Free energy of a lattice gas with plaquette interactions

Each site of the infinite square lattice is empty (0) or occupied (1). Every 2×2 block has Boltzmann weight 1 with no particle, just a pair along y or four particles; 2 with just a pair along x, just a diagonal pair or three particles; and is otherwise forbidden. Bound κ = lim Z^(1/N), where Z sums these weights on a rectangle of N sites with free boundaries. The free energy per site is −kT ln κ.

Bounds are rounded outwards (lower ones down, upper ones up), and the gaps between them come from the printed numbers.

Let λₙ and μₙ be the growth factors of Z per row on an open strip and on a cylinder, with rows of n sites along x. Building Z column by column instead uses a matrix S that is symmetric, because the weights are mirror symmetric. Rayleigh's principle for S, with half of a strip as trial vector, gives κ^(n−m) ≥ λₙ/λₘ for odd m < n, and tr Sⁿ gives κⁿ ≤ μₙ for even n (Calkin–Wilf).

Each growth factor is the top eigenvalue of a transfer matrix T. Rows equivalent under spatial symmetry form one class. Entry (i, j) sums the weights of all rows of class j that can follow one of class i. Rows that are forbidden, or that nothing can follow, are left out.

Strip of 1, on 0, 1: T = [1 1; 1 1], so λ₁ = 2.
Strip of 2, on 00, 01, 11: T = [1 0 2; 0 3 2; 2 4 1] has the characteristic factor x³ − 5x² − 5x + 17, so λ₂ ≈ 5.3402.
Cylinder of 2, joined both ways round, on 00, 01, 11: T = [1 0 4; 0 5 4; 4 8 1] has the characteristic factor x³ − 7x² − 37x + 107, so μ₂ ≈ 9.6803.
Strip of 3, on 000, 001, 010, 011, 101, 111: T = [1 0 0 0 0 4; 0 1 0 4 0 4; 0 0 1 4 4 4; 0 4 2 5 4 2; 0 0 4 8 1 4; 4 8 4 4 4 1] maps (11, 20, 30, 34, 37, 41) to (175, 320, 478, 540, 593, 649), so 649/41 ≤ λ₃ ≤ 593/37. Numerically, λ₃ ≈ 15.918.
Cylinder of 3, on 000, 001, 011, 111: T = [1 0 0 8; 0 1 8 8; 0 8 17 4; 8 24 12 1] has the characteristic factor x³ − 35x² + 211x + 79, so μ₃ ≈ 27.109.
Strip of 4, on 0000, 0001, 0010, 0011, 0101, 0110, 0111, 1001, 1011, 1111: T = [1 0 0 0 0 0 0 0 0 8; 0 1 0 0 0 0 8 0 0 8; 0 0 1 2 0 0 4 0 8 8; 0 0 2 9 0 0 8 0 8 4; 0 0 0 0 9 4 12 0 10 8; 0 0 0 0 8 1 4 8 16 4; 0 8 4 8 12 2 5 8 12 2; 0 0 0 0 0 8 16 1 0 8; 0 0 8 8 10 8 12 0 9 4; 8 16 16 8 16 4 4 8 8 1] maps (10, 18, 24, 28, 44, 40, 48, 33, 51, 58) to (474, 866, 1144, 1324, 2106, 1896, 2304, 1585, 2443, 2762), so 1324/28 ≤ λ₄ ≤ 866/18. Numerically, λ₄ ≈ 47.797.
Cylinder of 4, on 0000, 0001, 0011, 0101, 0111, 1111: T = [1 0 0 0 0 16; 0 1 0 0 16 16; 0 0 17 0 32 8; 0 0 0 17 40 16; 0 16 32 20 33 4; 16 64 32 32 16 1] maps (8, 15, 22, 31, 35, 41) to (664, 1231, 1822, 2583, 2883, 3385), so 1231/15 ≤ μ₄ ≤ 2583/31. Numerically, μ₄ ≈ 82.617.

Each eigenvalue lies between a Rayleigh quotient and the largest ratio (Tv)ᵢ/vᵢ of a positive vector (Collatz–Wielandt), and what follows uses those enclosures unrounded, or the exact values. The table skips some odd n, takes the best m, and gives the least gap so far in ln κ over the estimated entropy, Δ ≈ 0.473 per site.
n | m | κ ≥ | κ ≤ | gap/Δ | time
2 | 1 | 2.6700 | 3.1114 | 32% | <0.01 s
3 | 1 | 2.8211 | – | 21% | <0.01 s
4 | 3 | 3.0027 | 3.0149 | 0.86% | <0.01 s
5 | 3 | 3.0073 | – | 0.53% | <0.01 s
6 | 5 | 3.01190 | 3.01240 | 0.035% | <0.01 s
8 | 7 | 3.012269 | 3.012296 | 0.0019% | <0.01 s
10 | 9 | 3.0122891 | 3.0122908 | 0.00012% | 0.02 s
12 | 11 | 3.01229041 | 3.01229052 | 7.7×10⁻⁶% | 0.04 s
14 | 13 | 3.0122904970 | 3.0122905047 | 5.4×10⁻⁷% | 0.2 s

Parity matters here: λ₇/λ₆ = 3.012321 exceeds κ and μ₃^(1/3) = 3.0040 is below κ. Strips and cylinders with rows along y give 3.0114 ≤ κ ≤ 3.0128 up to n = 10.

Altogether 1.1027007518 ≤ ln κ ≤ 1.1027007544. With all weights raised to the powers 1 ∓ 0.0002, μ₁₄ gives κ ≤ 3.0119109180 and κ ≤ 3.0126701475. As ln κ is convex in that power, chords to κ ≥ 3.0122904970 bound its slope, the mean log weight per site: 0.630090 ≤ ⟨ln w⟩ ≤ 0.630130. So the entropy has 0.472570 ≤ ln κ − ⟨ln w⟩ ≤ 0.472611.